⁶⁹Ni in the p3/2–f5/2–p1/2–g9/2 shell model with a contact force, spin 1/2

⁶⁹Ni is modelled as 13 neutrons outside an inert ⁵⁶Ni core, in the finite basis of the orbits 1p3/2, 0f5/2, 1p1/2 and 0g9/2 at ε = 0, 0.8, 1.1 and 3.5 MeV. They interact only through the contact force −C b³ δ(r₁ − r₂), for oscillator orbitals of length b, with C = 50 MeV. Bound E, the lowest of the 1,195 levels with spin I = 1/2 and either parity.

Bounds are rounded outwards (lower ones down, upper ones up). Gaps come from the printed numbers, and each set of other percentages is rounded to sum to 100%, counting any unlisted rest.

Some diagonal elements of the interaction V, in MeV:
f5/2–f5/2, J = 0, 2, 4: −1.82, −0.42, −0.17
f5/2–p1/2, J = 2, 3: −0.41, 0
f5/2–g9/2, J = 2…7: 0, −0.13, 0, −0.28, 0, −0.74
p1/2–p1/2, J = 0: −0.90
p1/2–g9/2, J = 4, 5: 0, −0.29
g9/2–g9/2, J = 0, 2, 4, 6, 8: −2.39, −0.58, −0.30, −0.18, −0.10
Between J = 0 pairs in p3/2, f5/2, p1/2, g9/2, V ≈ [−1.80, −0.84, −1.27, −1.01; −0.84, −1.82, −0.59, −1.96; −1.27, −0.59, −0.90, −0.71; −1.01, −1.96, −0.71, −2.39].

Average over all determinants of (p3/2)⁴ (f5/2)⁶ (p1/2)² (g9/2)¹. Pair counts times means of the unrounded V are 6·(−0.6002) for p3/2–p3/2, 24·(−0.1711) for p3/2–f5/2, 8·(−0.4502) for p3/2–p1/2, 4·(−0.1591) for p3/2–g9/2, 15·(−0.3648) for f5/2–f5/2, 12·(−0.1711) for f5/2–p1/2, 6·(−0.2533) for f5/2–g9/2, 1·(−0.9003) for p1/2–p1/2 and 2·(−0.1591) for p1/2–g9/2. With Σε = 10.5, this centroid, taken without regard to spin, is −11.71.

H is the sum over 78 pairs of V + (ε₁ + ε₂)/12, whose lowest eigenvalues are at least −4.866 (J = 0⁺), −1.498 (J = 0⁺), −1.462 (J = 2⁺), −0.634 (J = 2⁺) and −0.528 (J = 4⁺). So E ≥ 78·(−4.866) ≥ −379.55. By Sasaki's bound one pair state holds at most (13 − 1)/2 = 6 pairs, so filling the multiplets gives E ≥ 6·(−4.866) + 6·(−1.498) + 30·(−1.462) + 30·(−0.634) + 6·(−0.528) ≥ −104.24.

Minimizing ⟨H⟩ over two-body density matrices that obey necessary conditions gives a lower bound. Coupled to good angular momentum, the matrix has 65 entries, with ⟨I²⟩ = 3/4. D, Q and G require ⟨O†O⟩ ≥ 0 for O = aa, a†a† and a†a, and T1 and T2 require ⟨O†O + OO†⟩ ≥ 0 for a†a†a† and a†a†a, in blocks labelled by the rank and parity of O. Where a row's optimum clearly violates a block not yet imposed, one is named.
conditions | blocks, largest size | E ≥ | gap | violated eigenvalue | time
D | 13, 6 | −243.95 | 4511% | G(1⁺): −13 | 40 ms
DQ | 26, 6 | −102.51 | 1760% | G(1⁺): −3.5 | 70 ms
DG | 29, 9 | −16.39 | 84% | Q(0⁺): −0.27 | 0.1 s
DQG | 42, 9 | −15.65 | 70% | T2(11/2⁺): −0.033 | 0.1 s
+T1 | 63, 16 | −15.63 | 69% | T2(11/2⁺): −0.023 | 0.3 s
+T2 | 88, 50 | −15.28 | 62% | – | 1 s
From above, diagonalization in the better parity sector (18,521 states, 5 s) gives −12.07. So −15.28 ≤ E ≤ −12.07 MeV, with the lower bound from the +T2 row, whose own certificate isn't printed. Gaps to that upper bound are shares of 5.14 MeV, the depth of V's lowest eigenvalue.

In the trial state, the DQG certificate's squares make up its gap of 3.58 MeV (G 88%, Q 12%, D under 1%). Of its 16 G blocks, these matter most. Listed, from unrounded values, are the lowest eigenvalue at the DQ optimum, the MeV lost if the block is dropped, its squares' value in the trial state, and the main transitions in its leading square.
block | eigenvalue | loss | value | transitions
(1⁺) | −3.51 | 2.0 | 0.90 | 41% f5/2→f5/2, 21% p3/2→p3/2, 11% p1/2→p1/2
(3⁺) | −3.41 | 0.30 | 0.40 | 51% f5/2→f5/2, 23% p3/2→p3/2, 13% f5/2→p1/2
(2⁻) | −2.17 | 0.21 | 0.04 | 88% g9/2→f5/2, 12% f5/2→g9/2
(3⁻) | −1.53 | 0.095 | 0.03 | 57% g9/2→p3/2, 36% g9/2→f5/2
(4⁻) | −1.56 | 0.090 | 0.28 | 53% g9/2→f5/2, 28% g9/2→p1/2, 12% g9/2→p3/2
(5⁻) | −1.56 | 0.048 | 0.07 | 66% g9/2→f5/2, 21% g9/2→p1/2, 6% f5/2→g9/2
(2⁺) | −3.46 | 0.018 | 1.37 | 25% f5/2→p3/2, 23% f5/2→p1/2, 20% p1/2→p3/2

The orbits' occupations (uncertified), and the number of pairs in the fullest J = 0 state:
optimum | p3/2 | f5/2 | p1/2 | g9/2 | pairs
DQ | 2.05 | 3.01 | 1.00 | 6.94 | 22.80
DQG | 3.80 | 5.30 | 1.84 | 2.05 | 1.90
+T1 | 3.80 | 5.27 | 1.84 | 2.09 | 1.96
+T2 | 3.82 | 5.31 | 1.85 | 2.01 | 1.91
diagonalization | 3.86 | 5.43 | 1.01 | 2.70 | 1.88

The lowest level of each of these spins, with the same H, has these two lower bounds and upper bound:
I | DQG | +T2 | E ≤
1/2 | −15.65 | −15.28 | −12.07
3/2 | −15.60 | −15.21 | −11.08
5/2 | −15.50 | −15.07 | −12.16
7/2 | −15.37 | −14.85 | −9.69
9/2 | −15.20 | −14.57 | −13.33
11/2 | −14.99 | −14.21 | −9.47
13/2 | −14.69 | −13.78 | −9.49
These figures can't order I = 1/2, 3/2, 5/2, 7/2, 11/2 or 13/2 against I = 9/2.